A lower bound worked in full for BNO₃ with N–O2 at 2.1 Å, (4e, 4o)

The model geometry is planar C2v, with these bond lengths in Å: B–O1 1.18; B–N 1.50; N–O2, N–O3 1.21. Angles: O1–B–N 180°, O2–N–B 117°. From there N–O2 is set to 2.1 Å, the pieces moving rigidly. H is the Coulomb Hamiltonian of 4 electrons in the 4 natural orbitals of a ¹A′ CASSCF/def2-SVP solution, with 16 inner orbitals (14 a′, 2 a″) kept full.

Orbitals (Cs labels; main atomic weights):
1 (a′): σ(N–O2); O2 2p 53%, O3 2p 27%
2 (a″): mixed π; O2 2p 54%, O3 2p 22%
3 (a″): π*(N–O); O2 2p 46%, N 2p 27%
4 (a′): σ*(N–O2); O2 2p 46%, N 2p 24%

With E_pq = Σ_σ a†_pσ a_qσ, and leaving out the constant energy of the nuclei and inner orbitals, H = Σ h_pq E_pq + ½ Σ (pq|rs)(E_pq E_rs − δ_qr E_ps). The integrals below, rounded to whole millihartrees (mEh), define this finite model, whose lower bounds say nothing about the continuum. Those not related to them by permutation symmetry are zero.
h₁₁ = −1723, h₂₂ = −1639, h₃₃ = −1585, h₄₄ = −1618, h₁₄ = 199, h₂₃ = −239
(11|11) = 458, (22|22) = 448, (33|33) = 447, (44|44) = 494, (11|22) = 420, (11|33) = 417, (11|44) = 470, (22|33) = 445, (22|44) = 435, (33|44) = 434
(12|12) = 17, (13|13) = 15, (14|14) = 226, (23|23) = 237, (24|24) = 18, (34|34) = 19
(11|14) = −70, (11|23) = 64, (12|13) = 5, (12|24) = −5, (12|34) = −17, (13|24) = −15, (13|34) = −4, (14|22) = −71, (14|23) = −201, (14|33) = −49, (14|44) = −73, (22|23) = 86, (23|33) = 60, (23|44) = 65, (24|34) = 4

Enclose its lowest singlet energy E by a trial state and a certificate short enough to check.

Energy bounds are rounded outwards (lower ones down, upper ones up), and floors on eigenvalues and the certificate's constant are rounded down. Gaps come from the printed energies.

The determinant Φ with occupations |2200⟩ has E₀ = 2h₁₁ + 2h₂₂ + (11|11) + (22|22) + 4(11|22) − 2(12|12) = −4172. These orthogonal functions have its spin:
E₃₂²Φ/2, with coupling to Φ (23|23) = 237, lies −2h₂₂ + 2h₃₃ − (22|22) + (33|33) − 4(11|22) + 4(11|33) + 2(12|12) − 2(13|13) = 99 above it
E₄₁²Φ/2, with coupling to Φ (14|14) = 226, lies −2h₁₁ + 2h₄₄ − (11|11) + (44|44) − 4(11|22) + 4(22|44) + 2(12|12) − 2(24|24) = 304 above it
E₃₁²E₄₂²Φ/4, with coupling to Φ 0
E₃₁E₄₂Φ, with squared norm 4 and coupling to Φ 4(13|24) − 2(14|23) = 342
On Φ and these, H − E₀ has the lower triangle [0; 237, 99; 226, 0, 304; 0, 226, 237, 405; 342, 436, 436, 342, 46]. The coefficients 1, −0.97, −0.64, 0.44, 0.16 give E ≤ −4172 − 845.2325/2.6465 ≤ −4491.37. Full CI, which is numerically exact, gives E ≤ −4507.693, so the correlation energy E₀ − E is 335.693 mEh.

On 4 electrons, H is a sum over pairs of K = (h + h′)/3 + v, where h and h′ act on the pair's two electrons and v is their repulsion. A singlet has on average 3 singlet and 3 triplet pairs. Each costs at least K's lowest eigenvalue for its spin (the D condition). The normalized pair 11 has 2×(−1723)/3 + 458 = −690.7, and 12 has (−1723 − 1639)/3 + 420 ± 17. Here are K's blocks, as rounded lower triangles, each with a floor on its eigenvalues that was proved by exact elimination.
Singlet 11, 14, 22, 23, 33, 44: [−690.7; −5.2, −417.7; 17.0, −7.1, −644.7; 7.1, −32.0, 9.0, −392.7; 15.0, −5.7, 237.0, −27.8, −609.7; 226.0, −9.4, 18.0, 5.7, 19.0, −584.7] ≥ −870.4
Singlet 12, 13, 24, 34: [−683.7; −10.7, −670.7; −9.7, −218.0, −632.7; −216.0, 13.3, −10.7, −614.7] ≥ −879.0
Triplet 12, 13, 24, 34: [−717.7; −20.7, −700.7; −0.3, 184.0, −668.7; 186.0, −21.3, −18.7, −652.7] ≥ −881.8
Triplet 14, 23: [−869.7; −2.0, −866.7] ≥ −870.7
So E ≥ −3×879.0 − 3×881.8 = −5282.4, a gap of 231% of the correlation energy.

Holes give the Q condition. The full shell has the Fock elements F₁₁ = −1723 + 458 + 2×420 − 17 + 2×417 − 15 + 2×470 − 226 = 1091, F₂₂ = −1639 + 448 + 2×420 − 17 + 2×445 − 237 + 2×435 − 18 = 1137, F₃₃ = −1585 + 447 + 2×417 − 15 + 2×445 − 237 + 2×434 − 19 = 1183, F₄₄ = −1618 + 494 + 2×470 − 226 + 2×435 − 18 + 2×434 − 19 = 1291, F₁₄ = −175 and F₂₃ = 156, and the energy tr(h + F) = −1863. Its 4 holes have −F for h and the same repulsion, and form 3 singlet and 3 triplet pairs.
Singlet 11, 14, 22, 23, 33, 44: [−269.3; −16.5, −98.0; 17.0, −7.1, −310.0; 7.1, −32.0, 48.1, −91.3; 15.0, −5.7, 237.0, 11.3, −341.7; 226.0, −20.7, 18.0, 5.7, 19.0, −366.7] ≥ −564.9
Singlet 12, 13, 24, 34: [−305.7; 17.0, −326.0; −17.7, −218.0, −356.3; −216.0, 5.3, 17.0, −371.7] ≥ −570.1
Triplet 12, 13, 24, 34: [−339.7; 7.0, −356.0; 7.7, 184.0, −392.3; 186.0, −13.3, 9.0, −409.7] ≥ −573.5
Triplet 14, 23: [−550.0; −2.0, −565.3] ≥ −565.6
So E ≥ −1863 − 3×570.1 − 3×573.5 = −5293.8, a gap of 234%.

Subtracting squares first does better. Let γ_pq = ⟨E_pq⟩ and Γ_pq,rs = Σ_στ ⟨a†_pσ a†_qτ a_sτ a_rσ⟩ = Γ_qp,sr = Γ_rs,pq in a real state, so that ⟨H⟩ = Σ h_pq γ_pq + ½ Σ (pr|qs) Γ_pq,rs. ‖B‖² is ⟨B†B⟩ summed over any spin components, P†_pq = a†_p↑a†_q↓ + a†_q↑a†_p↓ (one term if p = q), and T†_pq creates a normalized triplet pair.
s₁ = ‖E₁₄ − 0.78E₂₃ − 0.73E₃₂ + 0.56E₄₁‖² = 0.3136γ₁₁ + 0.5329γ₂₂ + 0.6084γ₃₃ + γ₄₄ + 1.3136Γ₁₄,₄₁ + 1.1413Γ₂₃,₃₂ + 1.12Γ₁₁,₄₄ − 2.3336Γ₁₂,₄₃ − 2.3776Γ₁₃,₄₂ + 1.1388Γ₂₂,₃₃
s₂ = ‖P†₁₃ + 0.96P†₁₂ − 0.83P†₂₄ − 0.64P†₃₄‖² = 6.0402 − 1.9216γ₁₁ − 1.6105γ₂₂ − 1.4096γ₃₃ − 1.0985γ₄₄ + 2.8736γ₁₄ − 2.9824γ₂₃ + 0.9216Γ₁₂,₁₂ + 0.9216Γ₁₂,₂₁ + Γ₁₃,₁₃ + Γ₁₃,₃₁ + 0.6889Γ₂₄,₂₄ + 0.6889Γ₂₄,₄₂ + 0.4096Γ₃₄,₃₄ + 0.4096Γ₃₄,₄₃ + 1.92Γ₁₂,₁₃ − 1.5936Γ₁₂,₂₄ + 1.92Γ₁₂,₃₁ − 1.2288Γ₁₂,₃₄ − 1.5936Γ₁₂,₄₂ − 1.2288Γ₁₂,₄₃ − 1.66Γ₁₃,₂₄ − 1.28Γ₁₃,₃₄ − 1.66Γ₁₃,₄₂ − 1.28Γ₁₃,₄₃ + 1.0624Γ₂₄,₃₄ + 1.0624Γ₂₄,₄₃
s₃ = ‖P†₂₂ + 0.75P†₂₃ + 0.6P†₃₃‖² = 2.485 − 1.5625γ₂₂ − 0.9225γ₃₃ − 2.4γ₂₃ + 0.5Γ₂₂,₂₂ + 0.5625Γ₂₃,₂₃ + 0.5625Γ₂₃,₃₂ + 0.18Γ₃₃,₃₃ + 1.5Γ₂₂,₂₃ + 0.6Γ₂₂,₃₃ + 0.9Γ₂₃,₃₃
s₄ = ‖E₁₄ + 0.59E₃₃ + 0.53E₄₁ − 0.28‖² = 0.0784 + 0.2809γ₁₁ + 0.0177γ₃₃ + γ₄₄ − 0.8568γ₁₄ + 1.2809Γ₁₄,₄₁ + 0.3481Γ₃₃,₃₃ + 1.06Γ₁₁,₄₄ + 1.8054Γ₁₃,₄₃
s₅ = ‖T†₁₄‖² = 3 − 1.5γ₁₁ − 1.5γ₄₄ + 0.5Γ₁₄,₁₄ − 0.5Γ₁₄,₄₁
s₆ = ‖P†₁₂ − 0.97P†₁₃ − 0.49P†₃₄ + 0.37P†₂₄‖² = 4.6358 − 1.9409γ₁₁ − 1.1369γ₂₂ − 1.181γ₃₃ − 0.377γ₄₄ − 1.6906γ₁₄ + 2.3026γ₂₃ + Γ₁₂,₁₂ + Γ₁₂,₂₁ + 0.9409Γ₁₃,₁₃ + 0.9409Γ₁₃,₃₁ + 0.1369Γ₂₄,₂₄ + 0.1369Γ₂₄,₄₂ + 0.2401Γ₃₄,₃₄ + 0.2401Γ₃₄,₄₃ − 1.94Γ₁₂,₁₃ + 0.74Γ₁₂,₂₄ − 1.94Γ₁₂,₃₁ − 0.98Γ₁₂,₃₄ + 0.74Γ₁₂,₄₂ − 0.98Γ₁₂,₄₃ − 0.7178Γ₁₃,₂₄ + 0.9506Γ₁₃,₃₄ − 0.7178Γ₁₃,₄₂ + 0.9506Γ₁₃,₄₃ − 0.3626Γ₂₄,₃₄ − 0.3626Γ₂₄,₄₃

In ⟨H⟩ − 158.2s₁ − 8s₂ − 40.4s₃ − 18.1s₄ − 23.2s₅ − s₆, these coefficients change:
constant: −6.0402×8 − 2.485×40.4 − 0.0784×18.1 − 3×23.2 − 4.6358×1 ≥ −224.38
γ₁₁: −1723 − 0.3136×158.2 + 1.9216×8 − 0.2809×18.1 + 1.5×23.2 + 1.9409×1 ≈ −1725.58
γ₂₂: −1639 − 0.5329×158.2 + 1.6105×8 + 1.5625×40.4 + 1.1369×1 ≈ −1646.16
γ₃₃: −1585 − 0.6084×158.2 + 1.4096×8 + 0.9225×40.4 − 0.0177×18.1 + 1.181×1 ≈ −1631.84
γ₄₄: −1618 − 158.2 + 1.0985×8 − 18.1 + 1.5×23.2 + 0.377×1 ≈ −1750.34
γ₁₄: 398 − 2.8736×8 + 0.8568×18.1 + 1.6906×1 ≈ 392.21
γ₂₃: −478 + 2.9824×8 + 2.4×40.4 − 2.3026×1 ≈ −359.48
Γ₁₂,₁₂: 420 − 0.9216×8 − 1 ≈ 411.63
Γ₁₂,₂₁: 17 − 0.9216×8 − 1 ≈ 8.63
Γ₁₃,₁₃: 417 − 8 − 0.9409×1 ≈ 408.06
Γ₁₃,₃₁: 15 − 8 − 0.9409×1 ≈ 6.06
Γ₁₄,₁₄: 470 − 0.5×23.2 = 458.4
Γ₁₄,₄₁: 226 − 1.3136×158.2 − 1.2809×18.1 + 0.5×23.2 ≈ 6.6
Γ₂₂,₂₂: 224 − 0.5×40.4 = 203.8
Γ₂₃,₂₃: 445 − 0.5625×40.4 ≈ 422.28
Γ₂₃,₃₂: 237 − 1.1413×158.2 − 0.5625×40.4 ≈ 33.72
Γ₂₄,₂₄: 435 − 0.6889×8 − 0.1369×1 ≈ 429.35
Γ₂₄,₄₂: 18 − 0.6889×8 − 0.1369×1 ≈ 12.35
Γ₃₃,₃₃: 223.5 − 0.18×40.4 − 0.3481×18.1 ≈ 209.93
Γ₃₄,₃₄: 434 − 0.4096×8 − 0.2401×1 ≈ 430.48
Γ₃₄,₄₃: 19 − 0.4096×8 − 0.2401×1 ≈ 15.48
Γ₁₁,₄₄: 226 − 1.12×158.2 − 1.06×18.1 = 29.63
Γ₁₂,₁₃: 128 − 1.92×8 + 1.94×1 = 114.58
Γ₁₂,₂₄: −10 + 1.5936×8 − 0.74×1 ≈ 2.01
Γ₁₂,₃₁: 10 − 1.92×8 + 1.94×1 = −3.42
Γ₁₂,₃₄: −30 + 1.2288×8 + 0.98×1 ≈ −19.19
Γ₁₂,₄₂: −142 + 1.5936×8 − 0.74×1 ≈ −129.99
Γ₁₂,₄₃: −402 + 2.3336×158.2 + 1.2288×8 + 0.98×1 ≈ −22.01
Γ₁₃,₂₄: −34 + 1.66×8 + 0.7178×1 ≈ −20
Γ₁₃,₃₄: −8 + 1.28×8 − 0.9506×1 ≈ 1.29
Γ₁₃,₄₂: −402 + 2.3776×158.2 + 1.66×8 + 0.7178×1 ≈ −11.87
Γ₁₃,₄₃: −98 + 1.28×8 − 1.8054×18.1 − 0.9506×1 ≈ −121.39
Γ₂₂,₂₃: 172 − 1.5×40.4 = 111.4
Γ₂₂,₃₃: 237 − 1.1388×158.2 − 0.6×40.4 ≈ 32.6
Γ₂₃,₃₃: 120 − 0.9×40.4 = 83.64
Γ₂₄,₃₄: 130 − 1.0624×8 + 0.3626×1 ≈ 121.86
Γ₂₄,₄₃: 8 − 1.0624×8 + 0.3626×1 ≈ −0.14
Sharing each, unrounded, among its equal moments gives new integrals, and a new K.
Singlet 11, 14, 22, 23, 33, 44: [−692.39; −6.55, −693.63; 17.00, −7.07, −689.84; 7.07, −32.00, −5.96, −636.67; 15.00, −5.66, 32.60, −25.59, −668.04; 29.63, −10.79, 18.00, 5.66, 19.00, −672.89] ≥ −716.33
Singlet 12, 13, 24, 34: [−703.66; −4.33, −705.02; 1.38, −15.93, −690.46; −20.60, 5.32, 0.95, −681.43] ≥ −716.08
Triplet 12, 13, 24, 34: [−720.91; −0.91, −717.14; 0.63, −4.07, −715.16; 1.41, −4.03, 1.09, −712.39] ≥ −721.19
Triplet 14, 23: [−706.84; −2.00, −704.11] ≥ −707.90
So E ≥ −224.38 − 3×716.33 − 3×721.19 = −4536.94, a gap of 8.7%, and with the short trial state −4536.94 ≤ E ≤ −4491.37.

What each square buys, with the weights optimized afresh each time:
square | E ≥ with those up to it | E ≥ with all but it
s₁ | −4620.7 | −5247
s₂ | −4615.8 | −4555.5
s₃ | −4590.2 | −4615.8
s₄ | −4559.1 | −4564.4
s₅ | −4537.6 | −4557.4
s₆ | −4536.6 | −4537.6

A semidefinite program over all squares of aa, a†a† and a†a (DQG) certifies −4512.42 (a gap of 1.4%, in 0.01 s). Adding T1 and T2′, the sums of two squares of cubic operators whose three-electron terms cancel, gives −4508.298 (a gap of 0.18%, in 0.05 s).